Bounds from concavity in the t–J model on the frustrated diamond chain at n = 5/9

Spin-½ electrons move on an infinite one-dimensional lattice with sites A, B and C in each cell, and the operators c are projected so that no site is doubly occupied. Each cell's bonds, with the far end's cell offset in brackets, are of two types:
  α (sides): A–B, A–C, B–A(1), C–A(1), with t = −1
  β (short diagonals): B–C, with t = 1
Coordination numbers are 4 for A, and 3 for B and C.

  H = Σ_bonds [−t T_ij + J(S_i·S_j − (1/4) n_i n_j)],

with T_ij = Σ_σ (c†_iσ c_jσ + h.c.), n_i = n_i↑ + n_i↓ and S_i the spin at i. Here J = 1. There are n = 5/9 electrons per site, or 5/3 per cell, and e is the ground-state energy per site. What do energy bounds at other values of J prove about w = ⟨∂H/∂J⟩ per site, in any ground state at J = 1?

Bounds on e and w are rounded outwards (lower ones down, upper ones up). Gaps come from the printed numbers.

Here w = (4/3)⟨S_i·S_j on α bonds⟩ − (1/3)⟨n_i n_j on α bonds⟩ + (1/3)⟨S_i·S_j on β bonds⟩ − (1/12)⟨n_i n_j on β bonds⟩, averaged over equivalent terms. The ground state at J = 1 is a trial state at any other J, so e(J) ≤ e(1) + (J − 1)w. A lower bound at a larger J therefore limits w from below, and one at a smaller J from above.

Lower bounds come from Anderson's argument. In a symmetry-averaged state equivalent terms have equal means, so one cell of H − μ Σ n_i has the same mean as any cluster operator h with the same total coefficient for each type of term. That mean is at least the lowest level of h over all particle numbers. The equivalent sites are B ~ C. The coefficients are optimized on the sites B0 C0 A1 B1 C1, and then on A0 B0 C0 A1 B1 C1 A2 B2 C2 A3, there with T_ij and S_i·S_j allowed on further pairs, in 4 s a point. Sites are named by position, so B1 is site B of cell 1. Upper bounds are from matrix-product states of bond dimension up to 56. The gap between the two is given relative to the energy that the upper bound gains over uncorrelated sites, filled at random.

At J = 1, with sites numbered from 1 as listed, the coefficients on five sites, at μ = −0.42, round to
  h = 4(T_13 + T_23 + T_34 + T_35)/4 − (T_12 + T_45)/2 + 4(S_1·S_3 + S_2·S_3 + S_3·S_4 + S_3·S_5)/4 + (S_1·S_2 + S_4·S_5)/2 − (n_1 n_3 + n_2 n_3 + n_3 n_4 + n_3 n_5)/4 − 0.25(n_1 n_2 + n_4 n_5)/2 + 0.42 n_3 + 0.84(n_1 + n_2 + n_4 + n_5)/4.
With 0, 1, 2, … electrons the lowest levels are about 0.00, −1.97, −3.111, −3.113, −2.91, −1.24. The proved minimum gives e ≥ [−3.1127 − 0.42 × 5/3]/3 = −1.2709. A separate certificate, not shown, has less rounded coefficients, and its own minimum over all particle numbers gives −1.2708.

At J = 2, the coefficients on five sites, at μ = −1.32, round to
  h = 4(T_13 + T_23 + T_34 + T_35)/4 − (T_12 + T_45)/2 + 8(S_1·S_3 + S_2·S_3 + S_3·S_4 + S_3·S_5)/4 + 2(S_1·S_2 + S_4·S_5)/2 − 2(n_1 n_3 + n_2 n_3 + n_3 n_4 + n_3 n_5)/4 − 0.5(n_1 n_2 + n_4 n_5)/2 + 1.32 n_3 + 2.64(n_1 + n_2 + n_4 + n_5)/4.
The levels are about 0.00, −1.34, −2.585, −2.586, −2.48, −1.04. The proved minimum gives e ≥ [−2.5863 − 1.32 × 5/3]/3 ≥ −1.5955. A separate certificate with less rounded coefficients gives −1.5954.

The table's other lower bounds, including all those on 10 sites, come from separate certificates that are not shown. Unless stated otherwise, what follows uses the better lower bound in each row.
J | lower bound, 5 sites | lower bound, 10 sites | upper bound | uncorrelated sites | gap
0 | −0.9618 | −0.9153 | – | – | –
0.25 | −1.0375 | −0.9882 | – | – | –
0.5 | −1.1142 | −1.0619 | −1.0442 | −0.0643 | 1.8%
0.75 | −1.1920 | −1.1362 | – | – | –
1 | −1.2708 | −1.2110 | −1.1904 | −0.1286 | 1.9%
1.5 | −1.4313 | −1.3623 | – | – | –
2 | −1.5954 | −1.5155 | −1.4886 | −0.2572 | 2.2%
3 | −1.9333 | −1.8278 | – | – | –
4 | −2.2832 | −2.1471 | – | – | –

The chords from J = 1 are:
  to 0: w ≤ (−1.1904 + 0.9153) ≤ −0.275
  to 0.25: w ≤ (−1.1904 + 0.9882)/0.75 ≤ −0.269
  to 0.5: w ≤ (−1.1904 + 1.0619)/0.5 ≤ −0.257
  to 0.75: w ≤ (−1.1904 + 1.1362)/0.25 ≤ −0.216
  to 1.5: w ≥ (−1.3623 + 1.1904)/0.5 ≥ −0.344
  to 2: w ≥ (−1.5155 + 1.1904) ≥ −0.326
  to 3: w ≥ (−1.8278 + 1.1904)/2 ≥ −0.319
  to 4: w ≥ (−2.1471 + 1.1904)/3 ≥ −0.319
So −0.319 ≤ w ≤ −0.275, from J = 3 and 0. The trial state has −0.295 (uncertified). With five sites the range is −0.365 to −0.228. The short chord to 1.5 is not the best, and over so small a step the gap 0.0206 amounts to 0.041 in w.

At J = 0.5 the best chords go to 3 and 0: w ≥ (−1.8278 + 1.0442)/2.5 ≥ −0.314 and w ≤ (−1.0442 + 0.9153)/0.5 ≤ −0.257, against −0.290 in the trial state.
At J = 2 the best chords go to 4 and 0: w ≥ (−2.1471 + 1.4886)/2 ≥ −0.330 and w ≤ (−1.4886 + 0.9153)/2 ≤ −0.286, against −0.302 in the trial state.
These two ranges overlap, so they do not prove that w changes at all. Concavity also fills in the table: e(1.25) is at least the average of −1.2110 and −1.3623, so at least −1.2867, and at most −1.1904 + 0.25 × (−0.275) ≤ −1.2591.